Traces of powers of H for an Ising–XXZ model on a star with three arms

Each site has a spin ½ with Pauli matrices X, Y, Z, and a string is a product of these. From symmetries and four moments of the spectrum, bound the lowest eigenvalue E₀ of
  (a) H = −2Z₁Z₂ − 2Z₁Z₃ − 2Z₁Z₄ + X₁X₂ + Y₁Y₂
  (b) H = 2Z₁Z₂ + 2Z₁Z₃ + 2Z₁Z₄ + 3X₁X₄ + 3Y₁Y₄

Bounds are rounded outwards (lower ones down, upper ones up). Percentages come from the rounded numbers as printed.

(a) Let τ be the trace divided by 16, which picks out the constant term. Then τ(H) = 0 and τ(H²) = 4 + 4 + 4 + 1 + 1 = 14. The commuting pairs give
  2(−2Z₁Z₂)(−2Z₁Z₃) = 8Z₂Z₃
  2(−2Z₁Z₂)(−2Z₁Z₄) = 8Z₂Z₄
  2(−2Z₁Z₂)(X₁X₂) = 4Y₁Y₂
  2(−2Z₁Z₂)(Y₁Y₂) = 4X₁X₂
  2(−2Z₁Z₃)(−2Z₁Z₄) = 8Z₃Z₄
  2(X₁X₂)(Y₁Y₂) = −2Z₁Z₂
so H² = 14 + 8Z₂Z₃ + 8Z₂Z₄ + 4Y₁Y₂ + 4X₁X₂ + 8Z₃Z₄ − 2Z₁Z₂. Pairing equal strings, τ(H³) = −2·(−2) + 4 + 4 = 12 and τ(H⁴) = 14² + 8² + 8² + 4² + 4² + 8² + 2² = 424.

By Samuelson's inequality, a value taken by a fraction w of a list is within √(variance·(1/w − 1)) of its mean. With w = 1/16, E₀ ≥ −√(14·15) = −√210 ≥ −14.4914. But Z₃ and X₁X₂X₃X₄ commute with H and anticommute with each other, so every level is at least double. Then w = 1/8 and E₀ ≥ −7√2 ≥ −9.8995.

The same inequality holds for the spectrum of (H − 2)². For (H − a)², the mean is τ(H²) + a² and the variance is τ(H⁴) − τ(H²)² − 4aτ(H³) + 4a²τ(H²). Here the mean is 14 + 4 = 18 and the variance is 424 − 196 − 96 + 224 = 356. So (E₀ − 2)² ≤ 18 + √(356·7) = 18 + 2√623, and E₀ ≥ −6.2414.

The best mixed state proportional to (H − b)² has as its energy the lower root of τ(H²)x² − τ(H³)x − τ(H²)². From 14x² − 12x − 196 = 0, E₀ ≤ −3.3375. To do better, take the uniform mixture with Z₁Z₂ = Z₁Z₃ = Z₁Z₄ = 1. Only products of the fixed strings have nonzero means, so ⟨X₁X₂⟩ = ⟨Y₁Y₂⟩ = 0. This gives ⟨H⟩ = −2 − 2 − 2 = −6.

Hence −6.2414 ≤ E₀ ≤ −6, a gap of 4.0% of the trial energy's depth below the spectrum's mean (at 0). Numerically (uncertified) E₀ ≈ −6.0000, so the lower bound has all of the slack.

(b) Here τ(H²) = 4 + 4 + 4 + 9 + 9 = 30. The commuting pairs give
  2(2Z₁Z₂)(2Z₁Z₃) = 8Z₂Z₃
  2(2Z₁Z₂)(2Z₁Z₄) = 8Z₂Z₄
  2(2Z₁Z₃)(2Z₁Z₄) = 8Z₃Z₄
  2(2Z₁Z₄)(3X₁X₄) = −12Y₁Y₄
  2(2Z₁Z₄)(3Y₁Y₄) = −12X₁X₄
  2(3X₁X₄)(3Y₁Y₄) = −18Z₁Z₄
so H² = 30 + 8Z₂Z₃ + 8Z₂Z₄ + 8Z₃Z₄ − 12Y₁Y₄ − 12X₁X₄ − 18Z₁Z₄. Pairing equal strings, τ(H³) = 2·(−18) + 3·(−12) + 3·(−12) = −108 and τ(H⁴) = 30² + 8² + 8² + 8² + 12² + 12² + 18² = 1704.

With w = 1/16, E₀ ≥ −√(30·15) = −15√2 ≥ −21.2133. But Z₂ and X₁X₂X₃X₄ commute with H and anticommute with each other, so every level is at least double. Then w = 1/8 and E₀ ≥ −√210 ≥ −14.4914.

The same inequality holds for the spectrum of H². For H², the variance is τ(H⁴) − τ(H²)². Here the mean is 30 and the variance is 1704 − 900 = 804. So E₀² ≤ 30 + √(804·7) = 30 + 2√1407, and E₀ ≥ −10.248.

From 30x² + 108x − 900 = 0, E₀ ≤ −7.5654. To do better, take these blocks side by side (unnormalized, with Z = 1 on ↑):
  |↑↑↓⟩ − 2|↓↑↑⟩ on sites 1, 2 and 4, with ⟨Z₁⟩ = ⟨Z₁Z₂⟩ = −3/5, ⟨X₁X₄⟩ = ⟨Y₁Y₄⟩ = −4/5, ⟨Z₁Z₄⟩ = −1
  |↑⟩ on site 3, with ⟨Z₃⟩ = 1
A term's mean is the product of its parts' means in the blocks. This gives ⟨H⟩ = 2·(−3/5) + 2·(−3/5) + 2·(−1) + 3·(−4/5) + 3·(−4/5) = −46/5 = −9.2.

Hence −10.248 ≤ E₀ ≤ −9.2, a gap of 11% of the trial energy's depth below the spectrum's mean (at 0). Numerically E₀ ≈ −9.2111, so the lower bound has 99% of the slack.